Lehmann's bounds on four ¹Σ⁺ levels of CH₃⁷⁺ (line with spacings R, 2R and R, R = 1 bohr)

Two electrons move in the continuum around fixed nuclei: H(1), C, H(2) and H(3) lie on a line in that order, with spacings R, 2R and R, where R = 1. In atomic units Ĥ = h₁ + h₂ + 1/r₁₂, with h = −∇²/2 − 1/r_H(1) − 6/r_C − 1/r_H(2) − 1/r_H(3). Energies omit the nuclear repulsion, 1/1 + 6/1 + 6/2 + 1/3 + 6/3 + 1/4 ≈ 12.583. The point group is C∞v, of whose rotations about the z axis only multiples of 45° are used to sort the states. In the sector ¹Σ⁺ (totally symmetric), the levels are E₀ ≤ E₁ ≤ …, with each multiplet counted once. Enclose the lowest few together.

Energy bounds are rounded outwards (lower ones and ρ down, upper ones up), and certified gaps are rounded up. Heights above E₀ and their percentages come from the printed bounds.

The states of h below −2.42 are counted by the eigenvalues above 1 of its Birman–Schwinger kernel. Expanding that in 1540 Sturmians, with a bound on the rest, shows that eigenvalue number 19 is at most 0.962, so there are only 18: 8×σ + 4×π + δ. Gaussian orbitals |i⟩ approximate those, and 7×σ + 3×π + δ more allow for correlation. Bounds on their residuals prove h ≥ Σ eᵢ|i⟩⟨i| − 2.42(1 − P), where P projects on all 33. These are the main ones used below, with their radius about the centre of charge, their mean inverse distance from each kind of centre (which shows where they sit) and their e:

orbital | √⟨r²⟩ | ⟨1/r_H(1)⟩ | ⟨1/r_C⟩ | ⟨1/r_H(2)⟩ | ⟨1/r_H(3)⟩ | e
1σ | 0.532 | 1.00 | 6.00 | 0.50 | 0.33 | −19.840
2σ | 1.23 | 1.67 | 1.51 | 0.41 | 0.29 | −6.729
3σ | 0.937 | 0.65 | 1.50 | 0.66 | 0.40 | −6.173
4σ | 1.8 | 0.43 | 0.64 | 1.41 | 0.88 | −4.317
5σ | 1.8 | 1.10 | 0.86 | 0.46 | 0.36 | −3.640
6σ | 2.3 | 0.72 | 0.75 | 0.38 | 0.33 | −3.256
7σ | 2.3 | 0.38 | 0.63 | 0.71 | 0.93 | −2.993

Without repulsion a configuration has its bare energy, the sum of its e. A state with an electron outside P is only known to lie above −19.840 − 2.42 = −22.260, a ceiling on every bound from these orbitals. Bazley's projection restores part of the repulsion: by Cauchy–Schwarz, 1/r₁₂ is at least the operator that is (Q r₁₂ Q)⁻¹ on a set Q of configurations and 0 elsewhere, so that replacement lowers every level.

Alone in Q, a configuration is lifted by 1/⟨r₁₂⟩, which is less than its true ⟨1/r₁₂⟩, while the others stay at their bare energies. The lowest few are:

sector | configuration | bare | ⟨r₁₂⟩ | bare + 1/⟨r₁₂⟩ | ⟨1/r₁₂⟩
¹Σ⁺ | (1σ)² | −19.840 − 19.840 = −39.680 | 0.3646 | −36.94 | 3.75
¹Σ⁺ | 1σ 2σ | −19.840 − 6.729 = −26.569 | 0.8711 | −25.42 | 1.53
¹Σ⁺ | 1σ 3σ | −19.840 − 6.173 = −26.013 | 0.9925 | −25.01 | 1.43
¹Σ⁺ | 1σ 4σ | −19.840 − 4.317 = −24.157 | 2.017 | −23.66 | 0.630
¹Σ⁺ | 1σ 5σ | −19.840 − 3.640 = −23.480 | 1.533 | −22.83 | 0.872
¹Σ⁺ | 1σ 6σ | −19.840 − 3.256 = −23.096 | 1.955 | −22.58 | 0.728
¹Σ⁺ | 1σ 7σ | −19.840 − 2.993 = −22.833 | 2.375 | −22.41 | 0.612

That projection supplies a ρ ≤ Eₙ. Take the lowest n Ritz functions ψ of K correlated Gaussians, with upper bounds λ and residuals r = (Ĥ − λ)ψ. If their matrix of (Ĥ − x)(Ĥ − ρ) has k negative eigenvalues, then at least k levels lie between x and ρ, so Eₙ₋ₖ > x. That is Lehmann's bound. Even with half its kinetic energy, h is certified to stay above −42. So with T the electrons' kinetic energy and any s > 0, Ĥ + c ≥ (T + s)/2 for c = 84 + s/2. Dividing the product by Ĥ + c gives a weighted bound, in which (ρ + c)μ takes the place of ‖r‖² when x is near λ, for a certified μ ≥ 2⟨r|(T + s)⁻¹|r⟩. For comparison, "one by one" estimates the gap from applying that to single functions from the top down, each taking as its ρ the better of the result for the level above and Bazley's bound on it.

¹Σ⁺ has 15·16/2 (σ⊗σ) + 7·8/2 (π⊗π) + 2·3/2 (δ⊗δ) = 151 configurations. With Q made from the lowest orbitals:

orbitals | size of Q | E₀ ≥ | E₁ ≥ | E₂ ≥ | E₃ ≥ | E₄ ≥
1 | 1 | −36.937 | −26.569 | −26.013 | −24.157 | −23.480
2 | 3 | −36.912 | −26.013 | −25.406 | −24.157 | −23.480
3 | 6 | −36.854 | −25.407 | −24.966 | −24.157 | −23.480
5 | 7 | −36.849 | −25.405 | −24.960 | −24.157 | −23.480
7 | 16 | −36.841 | −25.385 | −24.931 | −23.628 | −23.096
12 | 25 | −36.827 | −25.346 | −24.926 | −23.626 | −22.833
18 | 47 | −36.813 | −25.344 | −24.899 | −23.597 | −22.775
25 | 84 | −36.722 | −25.276 | −24.841 | −23.577 | −22.731
33 | 151 | −36.330 | −25.191 | −24.757 | −23.551 | −22.705

Take n = 4, ρ = −22.705, s = 20 and c = 94. In brackets is each Ritz value's gap to its weighted lower bound, with both rounded outwards:

K | λ₀ | λ₁ | λ₂ | λ₃ | seconds
8 | −35.396 (50.764) | −24.295 (35.323) | −24.023 (31.613) | −22.854 (19.348) | 0.5
16 | −36.010 (6.639) | −24.869 (12.004) | −24.548 (11.191) | −23.344 (7.121) | 0.9
32 | −36.057 (0.245) | −25.108 (4.529) | −24.687 (2.583) | −23.466 (2.858) | 2.0
64 | −36.073 (0.029) | −25.141 (0.389) | −24.711 (0.461) | −23.521 (1.454) | 4.7
128 | −36.0751 (0.0039) | −25.147 (0.039) | −24.715 (0.036) | −23.530 (0.145) | 15
256 | −36.07540 (0.00044) | −25.1477 (0.0055) | −24.7155 (0.0054) | −23.531 (0.030) | 60

At K = 256, the certified gaps compare with the estimates from the matrix's diagonal alone:

level | ‖r‖²/(ρ − λ) | unweighted gap | μ(ρ + c)/(ρ − λ) | weighted gap | one by one
E₀ | 16.0/13.37040 ≈ 1.2 | 5.0 | 7.91×10⁻⁵·71.295/13.37040 ≈ 0.00042 | 0.00044 | 0.00050
E₁ | 13.8/2.4427 ≈ 5.6 | 13 | 0.000183·71.295/2.4427 ≈ 0.0053 | 0.0055 | 0.030
E₂ | 12.0/2.0105 ≈ 6.0 | 6.4 | 0.000149·71.295/2.0105 ≈ 0.0053 | 0.0054 | 0.0090
E₃ | 14.4/0.826 ≈ 17 | 6.9 | 0.000333·71.295/0.826 ≈ 0.029 | 0.030 | 0.029

Unweighted, λ − ‖r‖²/(ρ − λ) is lower for the top function (about −40.53) than for the first (−37.28), and counting down from ρ gives the lowest bound to E₀.

level | leading configurations (uncertified) | best enclosure | height above E₀
E₀ | (1σ)² 99% | [−36.07584, −36.07540] | —
E₁ | 1σ 2σ 96% | [−25.1532, −25.1477] | [10.92220, 10.92814] (±0.027%)
E₂ | 1σ 3σ 93% | [−24.7209, −24.7155] | [11.35450, 11.36034] (±0.026%)
E₃ | 1σ 4σ 92% | [−23.551, −23.531] (Bazley's) | [12.52440, 12.54484] (±0.082%)